18 free fermions in a polyomino of 16 squares

· · A · · · · ·
· B C D E F G H
I J K L M · · ·
· N O P · · · ·

A to P are unit squares. Spinless fermions fill the lowest 18 levels λₙ of the continuum −∇² in their union, which has hard walls. Bound each level and the total energy. Which level is sin πx sin πy?

Bounds are rounded outwards (lower ones down, upper ones up). Gaps and percentages come from the printed bounds.

With area 16, the Li–Yau bound on the sum is 2π×18²/16 ≥ 127.2. Cutting the region into rectangles, and freeing each side that isn't entirely wall, lowers every level. A rectangle's levels are π² times the sum of (half-waves/length)² along x and y:

piece | size | hard on | levels/π²
A | 1×1 | left, right, top | 1 + (1/2)² = 5/4; too high: 1 + (3/2)² = 13/4
BCDJKLNOP | 3×3 | bottom | 0 + (1/6)² = 1/36; (1/3)² + (1/6)² = 5/36; 0 + (1/2)² = 1/4; (1/3)² + (1/2)² = 13/36; (2/3)² + (1/6)² = 17/36; 0 + (5/6)² = 25/36; (2/3)² + (1/2)² = 25/36; (1/3)² + (5/6)² = 29/36; 1 + (1/6)² = 37/36; (2/3)² + (5/6)² = 41/36; 1 + (1/2)² = 5/4; too high: 0 + (7/6)² = 49/36
EM | 1×2 | bottom, top | 0 + (1/2)² = 1/4; 0 + 1 = 1; 1 + (1/2)² = 5/4; too high: 1 + 1 = 2
FGH | 3×1 | right, bottom, top | (1/6)² + 1 = 37/36; (1/2)² + 1 = 5/4; too high: (5/6)² + 1 = 61/36
I | 1×1 | left, bottom, top | (1/2)² + 1 = 5/4; too high: (3/2)² + 1 = 13/4

Hard partitions raise every level:

piece | size | levels/π²
A, I | 1×1 | 1 + 1 = 2; too high: 1 + 2² = 5
BCDJKLNOP | 3×3 | (1/3)² + (1/3)² = 2/9; (1/3)² + (2/3)² = 5/9; (2/3)² + (1/3)² = 5/9; (2/3)² + (2/3)² = 8/9; (1/3)² + 1 = 10/9; 1 + (1/3)² = 10/9; (2/3)² + 1 = 13/9; 1 + (2/3)² = 13/9; (1/3)² + (4/3)² = 17/9; (4/3)² + (1/3)² = 17/9; 1 + 1 = 2; too high: (2/3)² + (4/3)² = 20/9
EM | 1×2 | 1 + (1/2)² = 5/4; 1 + 1 = 2; too high: 1 + (3/2)² = 13/4
FGH | 3×1 | (1/3)² + 1 = 10/9; (2/3)² + 1 = 13/9; 1 + 1 = 2; too high: (4/3)² + 1 = 25/9

Crouzeix–Raviart levels μₙ on triangles of diameter at most h give 1/λₙ ≤ 1/μₙ + (0.1893h)² (Liu). This proves λ₂₀ ≥ 20.7, which lets the Lehmann–Goerisch method turn 19 piecewise polynomial Ritz functions into lower bounds. Level by level, there are four lower bounds and two upper ones:

n | ≥ cut | ≥ enclosing 8×4 box | ≥ Liu | ≥ Lehmann | ≤ Ritz | ≤ partitioned
1 | 0.27 | 0.77 | 1.80 | 1.81670 | 1.81671 | 2.20
2 | 1.37 | 1.23 | 3.82 | 3.85955 | 3.85957 | 5.49
3 | 2.46 | 2.00 | 4.98 | 5.03525 | 5.03527 | 5.49
4 | 2.46 | 2.62 | 6.12 | 6.18853 | 6.18856 | 8.78
5 | 3.56 | 3.08 | 8.39 | 8.49559 | 8.49563 | 10.97
6 | 4.66 | 3.08 | 8.99 | 9.11559 | 9.11565 | 10.97
7 | 6.85 | 3.85 | 9.82 | 9.96838 | 9.96844 | 10.97
8 | 6.85 | 4.47 | 10.62 | 10.72495 | 10.72500 | 12.34
9 | 7.95 | 4.93 | 11.40 | 11.54833 | 11.54840 | 14.26
10 | 9.86 | 5.70 | 12.11 | 12.28422 | 12.28430 | 14.26
11 | 10.14 | 6.16 | 13.14 | 13.31323 | 13.31332 | 14.26
12 | 10.14 | 6.16 | 14.31 | 14.52742 | 14.52754 | 18.65
13 | 11.24 | 6.32 | 14.49 | 14.71486 | 14.71502 | 18.65
14 | 12.33 | 6.93 | 14.73 | 14.96181 | 14.96195 | 19.74
15 | 12.33 | 8.01 | 16.69 | 16.99200 | 16.99229 | 19.74
16 | 12.33 | 8.01 | 17.67 | 17.95941 | 17.95978 | 19.74
17 | 12.33 | 8.17 | 18.46 | 18.75452 | 18.75601 | 19.74
18 | 12.33 | 9.40 | 19.35 | 19.73911 | 19.73922 | 19.74

Below, bracketing sums the cut and partitioned columns, and the finer Liu row and the last row sum theirs. The other rows are separate runs. Rows with a polynomial degree use Lehmann–Goerisch and Ritz, on meshes that are plain or graded towards the re-entrant corners. Liu's totals are compared with the last upper bound.

method | size | total ≥ | total ≤ | gap/upper | time
bracketing | 5 and 5 pieces | 139 | 246 | 43% | –
Liu, h = 0.50 | 360 edges | 172.8 | – | 18% | 40 ms
Liu, h = 0.13 | 6048 edges | 206.8 | – | 1.5% | 0.6 s
degree 2 | 105 functions | no bound, as Ritz value 19 is 23.44 | 225.2 | – | 5 ms
degree 3 | 253 functions | 199 | 212 | 6.1% | 20 ms
degree 3, graded | 865 functions | 206.7 | 210.4 | 1.8% | 50 ms
degree 5, graded | 4221 functions | 209.9994 | 210.0027 | 0.0016% | 0.3 s

The function sin πx sin πy vanishes on every grid line, so 2π² = 19.739… is an exact level. Only the enclosure of λ₁₈ contains it, and λ₁₉ ≥ 20.13768, so it is that level, and simple. It has 16 nodal domains, where Courant's theorem allows 18.